Bounds on the magnetization curve of the spin-1/2 Heisenberg antiferromagnet on the bond-decorated fluorite net, J = (1, 3/4)

Spins 1/2 sit on the infinite fluorite net with an extra site on every bond. Its 3D cell has eleven sites (A, B1, B2, C1 to C8), and C7(0,0,−1) is C7 shifted by (0,0,−1) cells. Each cell's 16 bonds form two symmetry classes:
class 1, J₁ = 1: A–C1, A–C2, A–C3, A–C4, A–C5, A–C6, A–C7(0,0,−1), A–C8 (making eight-arm stars)
class 2, J₂ = 3/4: B1–C2, B1–C4(0,−1,0), B1–C7, B1–C8(−1,0,0), B2–C1(0,0,−1), B2–C3, B2–C5(1,0,0), B2–C6(0,1,0) (making four-arm stars)
H = Σ J Sᵢ·Sⱼ − h Σ Sᶻᵢ counts each bond once, with ħ = 1. Bound the ground-state energy per site e at every h ≥ 0, and the field h* at which all spins become polarized.

Decimal bounds and ranges are rounded outwards (lower ends down, upper ends up). Gaps and the trial energy's size come from the rounded bounds.

Let c₁, c₂ be the mean of ⟨S·S⟩ over each class, and m that of ⟨Sᶻ⟩, which by site letter is m = (1/11)m(A) + (2/11)m(B) + (8/11)m(C). Then e = (8/11)c₁ + (6/11)c₂ − hm. A piece with total spin T has Tᶻ ≤ T, so any rising line under its levels, plotted against T, is an operator inequality in Tᶻ. Averaged over the piece's symmetry copies, it holds for these means in any state. S₁, S₂, … are a piece's spins as listed, and a sum of spins shares its letter with its quantum number.

The bond A–C1 has levels −3/4, 1/4 at T = 0, 1, so c₁ ≥ max[−3/4, m(A) + m(C) − 3/4].
The bond B1–C2 likewise gives c₂ ≥ max[−3/4, m(B) + m(C) − 3/4].
(a) On the eight-arm star {A, C1, C2, C3, C4, C5, C6, C8, C7(0,0,−1)}, K = S₂+…+S₉ and T = S₁+K give S₁·K = (1/2)T(T+1) − (1/2)K(K+1) − 3/8. Its lowest level for each T is −1, −3/2, −2, −5/2, 2 at T = 1/2, 3/2, 5/2, 7/2, 9/2, and Tᶻ averages to m(A) + 8m(C). So
  8c₁ ≥ max[−5/2, (9/2)m(A) + 36m(C) − 73/4].
(b) On the four-arm star {B1, C2, C7, C4(0,−1,0), C8(−1,0,0)}, K = S₂+S₃+S₄+S₅ and T = S₁+K give S₁·K = (1/2)T(T+1) − (1/2)K(K+1) − 3/8. Its lowest level for each T is −1, −3/2, 1 at T = 1/2, 3/2, 5/2, and Tᶻ averages to m(B) + 4m(C). So
  4c₂ ≥ max[−3/2, (5/2)m(B) + 10m(C) − 21/4].

Minimizing e under these, with c₁ ≤ 1/4, c₂ ≤ 1/4, |m(A)| ≤ 1/2, |m(B)| ≤ 1/2 and |m(C)| ≤ 1/2, gives a broken line:
h | optimal c₁, c₂ | optimal m(A), m(B), m(C) | e ≥
0 to 2 | −5/16, −3/8 | 1/16, 0, 3/8 | −19/44 − (49/176)h
2 to 3 | −5/16, −1/16 | 0, 1/4, 7/16 | −23/88 − (4/11)h
3 to 39/8 | −5/16, 3/16 | 0, 1/2, 7/16 | −1/8 − (9/22)h
above 39/8 | 1/4, 1/4 | 1/2, 1/2, 1/2 | 7/22 − (1/2)h
As e is concave in h, and its slope is at least −1/2, only the corners need proof, each by a positive combination of the inequalities:
  h = 0: e = (8/11)c₁ + (6/11)c₂ ≥ −5/22 − 9/44 = −19/44
  h = 2: e = (2/11)(c₁ − m(A) − m(C)) + (2/33)(c₂ − m(B) − m(C)) + (6/11)c₁ + (2/33)(8c₂ − 5m(B) − 20m(C)) ≥ −3/22 − 1/22 − 15/88 − 7/11 = −87/88
  h = 3: e = (6/77)(c₁ − m(A) − m(C)) + (6/11)(c₂ − m(B) − m(C)) + (10/33)c₁ + (5/231)(16c₁ − 9m(A) − 72m(C)) ≥ −9/154 − 9/22 − 25/264 − 365/462 = −119/88
  h = 39/8: e = (15/44)(−m(B)) + (6/77)(c₁ − m(A) − m(C)) + (6/11)(c₂ − m(B) − m(C)) + (25/616)(16c₁ − 9m(A) − 72m(C)) ≥ −15/88 − 9/154 − 9/22 − 1825/1232 = −373/176

Trial states give upper bounds. In the cone state the spins have azimuth 0° at A, 0° at B1, 0° at B2, 180° at C1, 180° at C2, 180° at C3, 180° at C4, 180° at C5, 180° at C6, 180° at C7, 180° at C8 in every cell, and one polar angle θ. So e ≤ −(7/22) sin²θ + (7/22) cos²θ − (1/2)h cos θ, which is least at cos θ = (11/28)h, up to 1.
State 1 has A and B1 down and the rest up: c₁ = −1/4, c₂ = 0 and m = 7/22, so e ≤ −2/11 − (7/22)h.
State 2 has A down and the rest up: c₁ = −1/4, c₂ = 1/4 and m = 9/22, so e ≤ −1/22 − (9/22)h.
State 3 has all spins up: c₁ = 1/4, c₂ = 1/4 and m = 1/2, so e ≤ 7/22 − (1/2)h.

The pieces are added one at a time below. Gaps are relative to 0.318, the size of the trial energy at h = 0. The last column is what the inequalities allow once e is at most the trial energy, before that is rounded.
h | e ≥ from bonds | with (a) | with (b) | e ≤ | gap | m over its saturated value
0 | −0.955 | −0.637 | −0.432 | −0.318 (cone) | 36% | ≤ 0.68
1 | −1.182 | −0.875 | −0.711 | −0.500 (state 1) | 66% | 0.13 to 0.84
2 | −1.410 | −1.114 | −0.989 | −0.863 (state 2) | 40% | 0.43 to 0.88
3 | −1.637 | −1.353 | −1.353 | −1.272 (state 2) | 25% | 0.56 to 0.91
4 | −2.046 | −1.762 | −1.762 | −1.681 (state 3) | 25% | 0.69 to 1.00

Above h = 39/8 the lower bound equals the polarized state's energy, so h* ≤ 39/8. The cone is lower than that state up to h = 28/11. Small tilts εu, with u = 7, 0, 0, −1, −1, −1, −1, −1, −1, −1, −1 on A, B1, B2, C1, C2, C3, C4, C5, C6, C7, C8, do better. As Σ(uᵢ − uⱼ)² is 512 and 8 by class, they change a cell's energy by ε²/2 times hΣSᵢuᵢ² − ΣJSᵢSⱼ(uᵢ − uⱼ)² = (57/2)h − 259/2, which is negative for h < 259/57. So 4.543 ≤ h* ≤ 4.875.